Choosing moments to bound the energy of a seven-site cluster with 14 bonds in the Hubbard model

The seven sites have one orbital each, and the 14 bonds are 1–2–…–7, 1–6, 1–7, 2–7, 3–5, 3–6, 4–6, 4–7 and 5–7. The Hamiltonian is H = −t Σ hᵢⱼ + U Σ nᵢ↑nᵢ↓, where hᵢⱼ = Σσ (c†ᵢσ cⱼσ + h.c.) hops along a bond. Here t = −1 and U = 6, so energies are in units of |t|.

E₀ is the lowest energy of this finite lattice model with five electrons. Which of 10 families of constraints raise a lower bound on it most cheaply?

Bounds are rounded outwards (lower ones down, upper ones up), and in the table of candidates, shares between 1.5% and 2% are rounded down. Unless stated otherwise, gaps and percentages come from the printed numbers.

The one-electron levels are −2.309, −1.697, −1, −0.512, 0.205, 1.178 and 4.135, so five free electrons leave an open shell, with one in the orbital at −1, at a total of −9.01. With the interaction, the best determinant found gives E₀ ≤ −6.0639, and a Lanczos vector of spin 1/2 over 735 determinants gives E₀ ≤ −6.7087. Their difference, 0.6448, serves as the correlation energy.

A ground state chosen with total Sᶻ = ½ makes the matrix ⟨A†B⟩ positive semidefinite for A, B in any list of operators, and has ⟨A†(Σnᵢ − 5)⟩ = ⟨A†(Sᶻ − ½)⟩ = 0, so the least ⟨H⟩ under these conditions is a lower bound. The first list has 1, cᵢσ, nᵢ, nᵢ↑nᵢ↓, cᵢ↑cᵢ↓, the spins Sᵢ and their adjoints. Operators that lead to an impossible sector are set to annihilate the state. Averaging over the symmetry (4↔5) leaves 223 unknown moments, and the bound is −9.0120, which up to rounding is no better than dropping the interaction. No state has the optimal moments found. They make site 6 empty, single and double with probabilities p₀ = 0.247, p₁ = 0.753 and p₂ = 0.000, for which Cauchy–Schwarz limits √(⟨h₁₆⟩² + ⟨h₃₆⟩² + ⟨h₄₆⟩² + ⟨h₅₆⟩² + ⟨h₆₇⟩²) to √(8p₁)(√p₀ + √p₂) = 1.22, yet they have √(1.440² + 0.676² + 0.422² + 0.422² + 0.141²) = 1.70.

At site 1 the equations of motion are
  [c₁↑, H] = c₂↑ + c₆↑ + c₇↑ + 6n₁↓c₁↑,
  [n₁↓c₁↑, H] = 6n₁↓c₁↑ + (n₁↓c₂↑ − S⁻₁c₂↓ + c†₂↓c₁↑c₁↓) + (n₁↓c₆↑ − S⁻₁c₆↓ + c†₆↓c₁↑c₁↓) + (n₁↓c₇↑ − S⁻₁c₇↓ + c†₇↓c₁↑c₁↓).
They suggest some of these 10 candidates, each taken together with adjoints, spin-rotated images and i ↔ j:
- Hubbard operators: nᵢ↓cᵢ↑ on the 7 sites
- bond hops: c†ᵢσ cⱼσ′ on the 14 bonds
- bond pairs: cᵢσ cⱼσ′ on the 14 bonds
- spin-dressed electrons: Sᶻᵢcⱼ↑ + S⁻ᵢcⱼ↓ on the 14 bonds
- pair-dressed holes: c†ⱼ↓cᵢ↑cᵢ↓ on the 14 bonds
- spin-3/2 operators: S⁺ᵢcⱼ↓ on the 14 bonds
- spin twists: Sᵢ×Sⱼ on the 14 bonds
- distant spin dressings: Sᶻᵢcₖ↑ + S⁻ᵢcₖ↓ on the 7 pairs i, k two bonds apart
- distant hops: c†ᵢσ cₖσ′ on the 7 pairs i, k two bonds apart
- three-site density matrices: ρ ⪰ 0 on the 26 connected triples

Each round tries every candidate left. The table gives the share of the remaining gap that it closes, and in brackets the moments that it adds. Of those that close at least 2% and a third of the round's largest share, the best per added moment is kept. A row ends when its family is kept, and too large means over 3500 moments. We stop after six rounds. Figures for sets whose bounds aren't printed use unrounded values.

candidate | round 1 | round 2 | round 3 | round 4 | round 5 | round 6
Hubbard operators | 68% (94)
bond hops | 65% (820) | 27% (778) | 10% (583) | 10% (507) | 8% (447)
bond pairs | 15% (468) | 1% (426) | <0.1% (339) | 0% (339) | 0% (309) | 2% (122)
spin-dressed electrons | 0% (697) | 70% (782)
pair-dressed holes | 37% (567) | 13% (707) | 20% (1142) | 19% (1282) | too large | too large
spin-3/2 operators | 0% (1051) | 5% (1146) | 22% (1040) | 19% (932)
spin twists | 0% (166) | 0% (166) | 0.1% (136) | 0% (108) | 0% (108) | 1% (137)
distant spin dressings | 0% (224) | 13% (282) | 38% (588)
distant hops | 3% (320) | 0% (300) | 1% (220) | 1.7% (174) | 0.4% (146) | 12% (178)
three-site density matrices | 66% (3022) | 47% (2928) | too large | too large | too large | too large

round | added | moments | largest block | seconds for the kept set | E₀ ≥ | gap/correlation energy
1 | Hubbard operators | 317 | 17 | 0.08 | −7.4541 | 116%
2 | spin-dressed electrons | 1099 | 33 | 1.1 | −6.9320 | 35%
3 | distant spin dressings | 1687 | 43 | 3.0 | −6.8474 | 22%
4 | spin-3/2 operators | 2619 | 64 | 13 | −6.8217 | 18%
5 | bond hops | 3066 | 64 | 17 | −6.8130 | 16%
6 | distant hops | 3244 | 79 | 24 | −6.8007 | 14%

The spin-dressed electrons work together with the Hubbard operators: they raise the bound by under 0.001 in round 1, but by 0.5221 in round 2. Once the Hubbard operators are in, the gain from three-site density matrices falls from 1.526 to 0.350. Leaving one family out of the final set multiplies its gap by 3.1 (Hubbard operators), 2.5 (spin-dressed electrons), 1.45 (distant spin dressings), 1.16 (spin-3/2 operators), 1.22 (bond hops) and 1.13 (distant hops).

Here are some uncertified moments of the optima found, beside the symmetry-averaged trial state's. Spin correlations are left out where the energy needn't fix them yet.

moment | round 1 | round 2 | round 6 | trial state
⟨n₁⟩ | 0.681 | 0.719 | 0.735 | 0.744
⟨n₂⟩ | 0.572 | 0.616 | 0.603 | 0.601
⟨n₃⟩ | 0.595 | 0.639 | 0.627 | 0.627
⟨n₄⟩ | 0.816 | 0.785 | 0.791 | 0.794
⟨n₆⟩ | 0.783 | 0.745 | 0.746 | 0.742
⟨n₁↑n₁↓⟩ | 0.006 | 0.020 | 0.022 | 0.025
⟨n₂↑n₂↓⟩ | 0.013 | 0.020 | 0.019 | 0.021
⟨n₃↑n₃↓⟩ | 0.016 | 0.021 | 0.021 | 0.023
⟨n₄↑n₄↓⟩ | 0.005 | 0.011 | 0.014 | 0.016
⟨n₆↑n₆↓⟩ | 0.012 | 0.021 | 0.022 | 0.024
⟨h₁₂⟩ | −0.668 | −0.631 | −0.619 | −0.610
⟨h₁₆⟩ | −0.786 | −0.847 | −0.830 | −0.843
⟨h₁₇⟩ | −0.632 | −0.559 | −0.590 | −0.573
⟨h₂₃⟩ | −1.004 | −0.970 | −0.956 | −0.939
⟨h₂₇⟩ | −0.562 | −0.659 | −0.653 | −0.695
⟨S₁·S₂⟩ | – | −0.016 | −0.002 | 0.006
⟨S₁·S₆⟩ | – | −0.242 | −0.256 | −0.280
⟨S₁·S₇⟩ | – | 0.021 | 0.013 | 0.022
⟨S₂·S₃⟩ | – | −0.188 | −0.171 | −0.173

The mean occupations per one-electron orbital, each rounded on its own, are:

level | round 1 | round 2 | round 6 | trial state
−2.309 | 1.735 | 1.765 | 1.743 | 1.759
−1.697 | 1.474 | 1.524 | 1.539 | 1.557
−1.000 | 1.087 | 0.998 | 1.000 | 1.000
−0.512 | 0.616 | 0.443 | 0.442 | 0.388
0.205 | 0.084 | 0.176 | 0.162 | 0.172
1.178 | 0.004 | 0.077 | 0.089 | 0.092
4.135 | 0.0003 | 0.017 | 0.025 | 0.032

With the multipliers checked in interval arithmetic, the families kept give −6.8007 ≤ E₀ ≤ −6.7087. For other values of U, here is the bracket with the first list and Hubbard operators, and the share of it that one more family closes. Families that would need 1800 moments or more in the original model are left out.

U | −8 | −2 | 1 | 2 | 4 | 8 | 16
E₀ ≤ | −20.554 | −10.977 | −8.320 | −7.795 | −7.106 | −6.462 | −6.034
E₀ ≥ | −22.104 | −11.472 | −8.403 | −8.037 | −7.649 | −7.341 | −7.140
bond hops | 18% | 48% | 48% | 38% | 29% | 26% | 25%
bond pairs | 0% | 0% | 0% | 0% | 0.2% | 1% | 1%
spin-dressed electrons | 14% | 29% | 74% | 73% | 71% | 69% | 67%
pair-dressed holes | 20% | 34% | 36% | 27% | 17% | 10% | 5%
spin-3/2 operators | 8% | 14% | 11% | 6% | 5% | 5% | 4%
spin twists | 0% | 0% | 0% | 0% | 0% | 0% | 0%
distant spin dressings | 1% | 3% | 18% | 16% | 14% | 13% | 12%
distant hops | 0% | 0% | 0% | 0% | 0% | 0% | 0%